Magnetization curves of an Ising model on the stacked triangular lattice, with J₁, J₂ and J₃

The infinite stacked triangular lattice consists of the integer points (x, y, z), with metric R² = x² + xy + y² + 2z². Each site has a spin σ = ±1, and H = Σ J σᵢσⱼ, counting each pair once, with couplings labelled by symmetry class.

class | R² | example | pairs per site
1 | 1 | (0,0,0) to (1,0,0) | 3
2 | 2 | (0,0,0) to (0,0,1) | 1
3 | 3 | (0,0,0) to (1,0,1), Δz = ±1 | 6

Bound the least energy per site E₀ at each magnetization M from 0 to 1, for (J₁, J₂, J₃) = (2, 1, −1), (20, −5, 7) and (6, 1, 6).

With spatial averages M = ⟨σ⟩ and C = ⟨σᵢσⱼ⟩, the energy per site is E = 3J₁C₁ + J₂C₂ + 6J₃C₃. An inequality that holds in every state of a small cluster can be averaged over all the cluster's symmetry images. That makes it a linear constraint on these moments in any configuration, periodic or not. Below, a, b, c, … are the values on a cluster's sites, in order, and brackets give the classes of their pairs. Coexisting domains of two structures attain the chord between their points (M, E). Kanamori's method proves a chord to be E₀ by writing E minus the chord as a sum of nonnegative terms.

For (2, 1, −1), E = 6C₁ + C₂ − 6C₃. A search of periodic cells suggests these structures, with moments (M, C₁, C₂, C₃):
I: σ = −1 only where y + z ≡ 0 mod 2 (2-site cell); (0, −1/3, −1, 1/3); E = −5
II: σ = −1 only where x − y − z ≡ 0 mod 3 (3-site cell); (1/3, −1/3, −1/3, 1/3); E = −13/3
III: σ = +1 everywhere; (1, 1, 1, 1); E = 1

On the pair a (0,0,0), b (0,0,1) [in class 2], L₁ = ⟨(1−a)(1−b)⟩ = 1 − 2M + C₂ ≥ 0.
On the triangle a (0,0,0), b (0,1,0), c (1,0,1) [ab in class 1; ac, bc in 3], ⟨(a+b−c)²⟩ = 3 + 2C₁ − 4C₃ ≥ 1, as the sum is odd, so L₂ = 1 + C₁ − 2C₃ ≥ 0.
On (0,0,0), (1,0,0), (0,1,0) [all pairs in class 1], (a+b+c)² ≥ 1 gives L₃ = 1 + 3C₁ ≥ 0.
Chord I–II is exact, as E − (2M − 5) = L₁ + 3L₂ + L₃ ≥ 0.
On (0,0,0), (1,0,0) [in class 1], L₄ = ⟨(1−a)(1−b)⟩ = 1 − 2M + C₁ ≥ 0.
Chord II–III is exact, as E − (8M − 7) = L₁ + 3L₂ + 3L₄ ≥ 0.

So in a field, with energy E − hM, M = 0 for 0 < h < 2, M = 1/3 for 2 < h < 8 and M = 1 for h > 8. A linear program at fixed M also bounds E₀, starting from the range that the one-site moment leaves each term alone (Fréchet's inequalities). The table gives its bound at the M of I and II as larger clusters are admitted, and the worst gap there, relative to the 5 by which I beats a random arrangement with the same M, which has E = 0.

M | 0 | 1/3 | gap
each term alone (Fréchet) | −13 | −25/3 | 160%
plus L on ≤ 3 sites | −5 | −13/3 | 0

For (20, −5, 7), E = 60C₁ − 5C₂ + 42C₃. The candidates are:
IV: σ = +1 only where x − y ≡ 0 mod 3 (3-site cell); (−1/3, −1/3, 1, −1/3); E = −39
V: σ = −1 only where x − y ≡ 0 mod 3 (3-site cell); (1/3, −1/3, 1, −1/3); E = −39
III: M = 1, E = 97

On the sites of L₂, (a+b+c)² ≥ 1 gives L₅ = 1 + C₁ + 2C₃ ≥ 0.
Chord IV–V is exact, as E + 39 = 13L₃ + 21L₅ + 5(1 − C₂) ≥ 0.
On (0,0,0), (1,0,1) [in class 3], L₆ = ⟨(1−a)(1−b)⟩ = 1 − 2M + C₃ ≥ 0.
Chord V–III is exact, as E − (204M − 107) = 60L₄ + 42L₆ + 5(1 − C₂) ≥ 0.
So M = 1/3 for 0 < h < 204 and M = 1 for h > 204.

For (6, 1, 6), E = 18C₁ + C₂ + 36C₃. The candidates are:
VI: σ = −1 only where z ≡ 0 mod 2 (2-site cell); (0, 1, −1, −1); E = −19
V: M = 1/3, E = −17
VII: σ = −1 only where 2x − 2y + 3z ≡ 0 mod 6 (6-site cell); (2/3, 1/3, 1/3, 1/3); E = 55/3
III: M = 1, E = 55

On the tetrahedron a (0,0,0), b (0,1,0), c (0,0,1), d (1,0,1) [ab, cd in 1; ac in 2; ad, bc, bd in 3], ⟨(a+b+c+d−1)²⟩ = 5 − 8M + 4C₁ + 2C₂ + 6C₃ ≥ 1, so L₇ = 2 − 4M + 2C₁ + C₂ + 3C₃ ≥ 0.
Chord VI–V is exact, as E − (6M − 19) = 16L₅ + L₆ + L₇ ≥ 0.
On a (0,0,0), b (1,0,0), c (0,1,0), d (0,0,1), e (1,0,1), f (0,1,1) [ab, ac, bc, de, df, ef in 1; ad, be, cf in 2; ae, af, bd, bf, cd, ce in 3], ⟨(a+b+c+d+e+f−3)²⟩ = 15 − 36M + 12C₁ + 6C₂ + 12C₃ ≥ 1, so L₈ = 7 − 18M + 6C₁ + 3C₂ + 6C₃ ≥ 0.
Chord V–VII is exact, as E − (106M − 157/3) = 16L₄ + 34L₆ + (1/3)L₈ ≥ 0.
Chord VII–III is exact, as E − (110M − 55) = L₁ + 18L₄ + 36L₆ ≥ 0.
So M = 0 for 0 < h < 6, M = 1/3 for 6 < h < 106, M = 2/3 for 106 < h < 110 and M = 1 for h > 110.

The searches whose results were kept took 0.01 s, with candidate clusters and inequalities already listed.